Ground-state bootstrap of a soft mode with three components

On the whole of ℝ³, with ħ = 1, H = ½(p_x² + p_y² + p_z²) + V and
  V = 0.5(x² + y² + z²) + 0.5(x² + y² + z²)² + (x²y² + x²z² + y²z²) + 0.5(x² + y² + z²)³ + 0.5xy + 0.5xyz.
Bound the ground energy E₀ on both sides.

Bounds, including derived ones, are rounded outwards (lower ones down, upper ones up). Widths and growth factors come from the printed numbers, and keep two significant digits.

Expanded, V = 0.5x⁶ + 1.5x⁴y² + 1.5x⁴z² + 1.5x²y⁴ + 3x²y²z² + 1.5x²z⁴ + 0.5y⁶ + 1.5y⁴z² + 1.5y²z⁴ + 0.5z⁶ + 0.5x⁴ + 2x²y² + 2x²z² + 0.5y⁴ + 2y²z² + 0.5z⁴ + 0.5xyz + 0.5x² + 0.5xy + 0.5y² + 0.5z². The ground state is invariant under (x, y) → (−x, −y) and (x, y) → (y, x). The partial derivatives of V are
  V_x = 3x⁵ + 6x³y² + 6x³z² + 3xy⁴ + 6xy²z² + 3xz⁴ + 2x³ + 4xy² + 4xz² + 0.5yz + x + 0.5y
  V_y = 3x⁴y + 6x²y³ + 6x²yz² + 3y⁵ + 6y³z² + 3yz⁴ + 4x²y + 2y³ + 4yz² + 0.5xz + 0.5x + y
  V_z = 3x⁴z + 6x²y²z + 6x²z³ + 3y⁴z + 6y²z³ + 3z⁵ + 4x²z + 4y²z + 2z³ + 0.5xy + z
Stationarity, ⟨[H, O]⟩ = 0, gives
  O = xp_x: ⟨p_x²⟩ = 3⟨x⁶⟩ + 6⟨x⁴y²⟩ + 6⟨x⁴z²⟩ + 3⟨x²y⁴⟩ + 6⟨x²y²z²⟩ + 3⟨x²z⁴⟩ + 2⟨x⁴⟩ + 4⟨x²y²⟩ + 4⟨x²z²⟩ + 0.5⟨xyz⟩ + ⟨x²⟩ + 0.5⟨xy⟩
  O = zp_z: ⟨p_z²⟩ = 3⟨x⁴z²⟩ + 6⟨x²y²z²⟩ + 6⟨x²z⁴⟩ + 3⟨y⁴z²⟩ + 6⟨y²z⁴⟩ + 3⟨z⁶⟩ + 4⟨x²z²⟩ + 4⟨y²z²⟩ + 2⟨z⁴⟩ + 0.5⟨xyz⟩ + ⟨z²⟩
  O = p_z: 3⟨x⁴z⟩ + 6⟨x²y²z⟩ + 6⟨x²z³⟩ + 3⟨y⁴z⟩ + 6⟨y²z³⟩ + 3⟨z⁵⟩ + 4⟨x²z⟩ + 4⟨y²z⟩ + 2⟨z³⟩ + 0.5⟨xy⟩ + ⟨z⟩ = 0
So E₀ = ⟨ε⟩, with ε = 2x⁶ + 6x⁴y² + 6x⁴z² + 6x²y⁴ + 12x²y²z² + 6x²z⁴ + 2y⁶ + 6y⁴z² + 6y²z⁴ + 2z⁶ + 1.5x⁴ + 6x²y² + 6x²z² + 1.5y⁴ + 6y²z² + 1.5z⁴ + 1.25xyz + x² + xy + y² + z².

Every state has ⟨O†O⟩ ≥ 0, and the ground state also has ⟨O†[H, O]⟩ ≥ 0, as O cannot lower its energy. For O = ∂_x + W, with a polynomial W, these are ⟨P⟩ ≥ 0 and ⟨N⟩ ≥ 0, where
  P = xV_x + W² − W_x, N = ½V_xx − 2WV_x + 0.5|∇W|², and likewise in the other variables.

From below:
  O = ∂_x + 1.9x + 0.13y + 0.06yz + 0.57x³ − 0.01x²y + 0.77xy² + 0.77xz² − 0.06y³ − 0.05yz²: P₁ = 3.3249x⁶ − 0.0114x⁵y + 6.8779x⁴y² + 6.8778x⁴z² − 0.0838x³y³ − 0.0724x³yz² + 3.5941x²y⁴ + 7.1868x²y²z² + 3.5929x²z⁴ − 0.0924xy⁵ − 0.1694xy³z² − 0.077xyz⁴ + 0.0036y⁶ + 0.006y⁴z² + 0.0025y²z⁴ + 0.0684x³yz − 0.0012x²y²z + 0.0924xy³z + 0.0924xyz³ − 0.0072y⁴z − 0.006y²z³ + 4.166x⁴ + 0.1102x³y + 6.9234x²y² + 6.926x²z² − 0.0278xy³ + 0.0102xyz² − 0.0156y⁴ − 0.0094y²z² + 0.728xyz + 0.0156y²z + 2.9x² + 1.014xy − 0.7531y² − 0.77z² − 1.9
  O = ∂_y + 0.13x + 1.9y + 0.06xz − 0.06x³ + 0.77x²y − 0.01xy² − 0.05xz² + 0.57y³ + 0.77yz²: P₂ = 0.0036x⁶ − 0.0924x⁵y + 3.5941x⁴y² + 0.006x⁴z² − 0.0838x³y³ − 0.1694x³yz² + 6.8779x²y⁴ + 7.1868x²y²z² + 0.0025x²z⁴ − 0.0114xy⁵ − 0.0724xy³z² − 0.077xyz⁴ + 3.3249y⁶ + 6.8778y⁴z² + 3.5929y²z⁴ − 0.0072x⁴z + 0.0924x³yz − 0.0012x²y²z − 0.006x²z³ + 0.0684xy³z + 0.0924xyz³ − 0.0156x⁴ − 0.0278x³y + 6.9234x²y² − 0.0094x²z² + 0.1102xy³ + 0.0102xyz² + 4.166y⁴ + 6.926y²z² + 0.0156x²z + 0.728xyz − 0.7531x² + 1.014xy + 2.9y² − 0.77z² − 1.9
  O = ∂_z + 1.9z + 0.06xy + 0.77x²z + 0.03xyz + 0.77y²z + 0.57z³: P₃ = 3.5929x⁴z² + 0.0462x³yz² + 7.1867x²y²z² + 6.8778x²z⁴ + 0.0462xy³z² + 0.0342xyz⁴ + 3.5929y⁴z² + 6.8778y²z⁴ + 3.3249z⁶ + 0.0924x³yz + 0.0036x²y²z + 0.0924xy³z + 0.0684xyz³ + 0.0036x²y² + 6.926x²z² + 0.114xyz² + 6.926y²z² + 4.166z⁴ + 0.728xyz − 0.77x² − 0.03xy − 0.77y² + 2.9z² − 1.9
  ε − 0.505P₁ − 0.505P₂ − 0.506P₃ = 0.3191075x⁶ + 0.052419x⁵y + 0.71164x⁴y² + 0.7056736x⁴z² + 0.084638x³y³ + 0.0987318x³yz² + 0.71164x²y⁴ + 1.1048618x²y²z² + 0.7041562x²z⁴ + 0.052419xy⁵ + 0.0987318xy³z² + 0.0604648xyz⁴ + 0.3191075y⁶ + 0.7056736y⁴z² + 0.7041562y²z⁴ + 0.3176006z⁶ + 0.003636x⁴z − 0.1279584x³yz − 0.0006096x²y²z + 0.00303x²z³ − 0.1279584xy³z − 0.1279344xyz³ + 0.003636y⁴z + 0.00303y²z³ − 0.595952x⁴ − 0.041612x³y − 0.9944556x²y² − 0.997439x²z² − 0.041612xy³ − 0.067986xyz² − 0.595952y⁴ − 0.997439y²z² − 0.607996z⁴ − 0.007878x²z + 0.146352xyz − 0.007878y²z + 0.3054355x² − 0.00896xy + 0.3054355y² + 0.3103z² + 2.8804
This is 2.879 plus a sum of squares, whose exact Gram blocks have sizes 9 and 8.
Hence E₀ ≥ 2.879.

From above:
  O = ∂_x + 3.4x + 0.1y − 0.4yz²: N₄ = 2.4x⁵yz² + 4.8x³y³z² + 4.8x³yz⁴ + 2.4xy⁵z² + 4.8xy³z⁴ + 2.4xyz⁶ − 20.4x⁶ − 0.6x⁵y − 40.8x⁴y² − 40.8x⁴z² − 1.2x³y³ + 0.4x³yz² − 20.4x²y⁴ − 40.8x²y²z² − 20.4x²z⁴ − 0.6xy⁵ + 2xy³z² + 2.6xyz⁴ + 0.4y²z³ − 6.1x⁴ − 0.4x³y − 18.2x²y² − 18.2x²z² − 0.8xy³ + 1.5y⁴ + 3.72y²z² + 1.58z⁴ − 3.4xyz − 0.1y²z − 3.8x² − 3.6xy + 1.9y² + 1.96z² + 6.285
  O = ∂_y + 0.1x + 3.4y − 0.4xz²: N₅ = 2.4x⁵yz² + 4.8x³y³z² + 4.8x³yz⁴ + 2.4xy⁵z² + 4.8xy³z⁴ + 2.4xyz⁶ − 0.6x⁵y − 20.4x⁴y² − 1.2x³y³ + 2x³yz² − 40.8x²y⁴ − 40.8x²y²z² − 0.6xy⁵ + 0.4xy³z² + 2.6xyz⁴ − 20.4y⁶ − 40.8y⁴z² − 20.4y²z⁴ + 0.4x²z³ + 1.5x⁴ − 0.8x³y − 18.2x²y² + 3.72x²z² − 0.4xy³ − 6.1y⁴ − 18.2y²z² + 1.58z⁴ − 0.1x²z − 3.4xyz + 1.9x² − 3.6xy − 3.8y² + 1.96z² + 6.285
  O = ∂_z + 3.4z + 0.8xyz: N₆ = −4.8x⁵yz² − 9.6x³y³z² − 9.6x³yz⁴ − 4.8xy⁵z² − 9.6xy³z⁴ − 4.8xyz⁶ − 20.4x⁴z² − 6.4x³yz² − 40.8x²y²z² − 40.8x²z⁴ − 6.4xy³z² − 3.2xyz⁴ − 20.4y⁴z² − 40.8y²z⁴ − 20.4z⁶ − 0.8x²y²z + 1.5x⁴ + 3.32x²y² − 17.88x²z² − 1.6xyz² + 1.5y⁴ − 17.88y²z² − 6.1z⁴ − 3.4xyz + 2x² + 2.72xy + 2y² − 3.8z² + 6.28
  −ε − 0.15N₄ − 0.15N₅ − 0.15N₆ = 1.06x⁶ + 0.18x⁵y + 3.18x⁴y² + 3.18x⁴z² + 0.36x³y³ + 0.6x³yz² + 3.18x²y⁴ + 6.36x²y²z² + 3.18x²z⁴ + 0.18xy⁵ + 0.6xy³z² − 0.3xyz⁴ + 1.06y⁶ + 3.18y⁴z² + 3.18y²z⁴ + 1.06z⁶ + 0.12x²y²z − 0.06x²z³ − 0.06y²z³ − 1.035x⁴ + 0.18x³y − 1.038x²y² − 1.146x²z² + 0.18xy³ + 0.24xyz² − 1.035y⁴ − 1.146y²z² − 1.059z⁴ + 0.015x²z + 0.28xyz + 0.015y²z − 1.015x² − 0.328xy − 1.015y² − 1.018z² − 2.8275
This is −3.9 plus a sum of squares, whose exact Gram blocks have sizes 9 and 6.
Hence E₀ ≤ 3.9.

Give weight 1 to x, y and z and weight 3 to each momentum. Both conditions, for all O up to a total weight, and stationarity, for products of two such O, form a semidefinite program in the moments. Its least and greatest ⟨H⟩ bound E₀, and its duals are checked exactly. The width between the bounds is relative to the zero-point energy, E₀ − min V ≈ 2.94.

constraints | free moments | lower | upper | width | seconds
⟨V⟩ with position moments only | 29 | −0.0001 | none | — | 0.05
weight 3, without ⟨O†[H, O]⟩ ≥ 0 | 28 | 2.889 | none | — | 0.06
weight 3 (23 operators) | 37 | 2.889 | 3.37 | 0.16 | 0.1
weight 4 (47 operators) | 85 | 2.917 | 2.9401 | 0.0079 | 0.9
weight 5 (86 operators) | 159 | 2.93436 | 2.93536 | 3.4×10⁻⁴ | 4
weight 6 (150 operators) | 259 | 2.935030 | 2.935054 | 8.2×10⁻⁶ | 29

Trial states give E₀ ≤ 2.965 (Hartree product) and E₀ ≤ 2.935043 (24 oscillator states a variable). The bootstrap's upper bound passes the first at weight 4.

With constraints left out at weight 4, each bound's distance from the opposite end of the best interval, [2.935030, 2.935043], grows by the factor in brackets:

restriction | lower | upper
no O above weight 3 mixes variables | 2.889 (×2.6) | 3.37 (×86)
⟨O†O⟩ only without momenta | 1.08 (×100) | 3.75 (×160)
⟨O†O⟩ only to weight 3 | 2.889 (×2.6) | 3.37 (×86)
no O of weight 4 acts on x or y | 2.889 (×2.6) | 3.37 (×86)
no O of weight 4 acts on z | 2.889 (×2.6) | 3.34 (×80)

The same constraints bound other means. The further columns are uncertified.

mean of | certified at weight 4 | a loose optimum at weight 3, without ⟨O†[H, O]⟩ ≥ 0 | Hartree product state
z | [−0.0032, 0.0039] | 0.00026 | 0 within 10⁻⁴
x² | [0.1916, 0.1965] | 0.20 | 0.19
z² | [0.1911, 0.1967] | 0.20 | 0.19
xy | [−0.0084, −0.0038] | −0.0058 | 0 within 10⁻⁴
y²z² | [0.0335, 0.0369] | 0.037 | 0.036
x⁴ | [0.1045, 0.1133] | 0.12 | 0.10
p_x² | [1.297, 1.315] | 1.28 | 1.32

The covariance of x and y is in [−0.0084, −0.0038], so they are anticorrelated. The variance of x is at least 0.191, so the dipole sum rule makes its polarizability at least 4 × 0.191² ≥ 0.145. The harmonic approximation min V + ½Σω, with min V ≈ 0 and ω ≈ 0.71, 1, 1.22, gives 1.465, which is provably too low.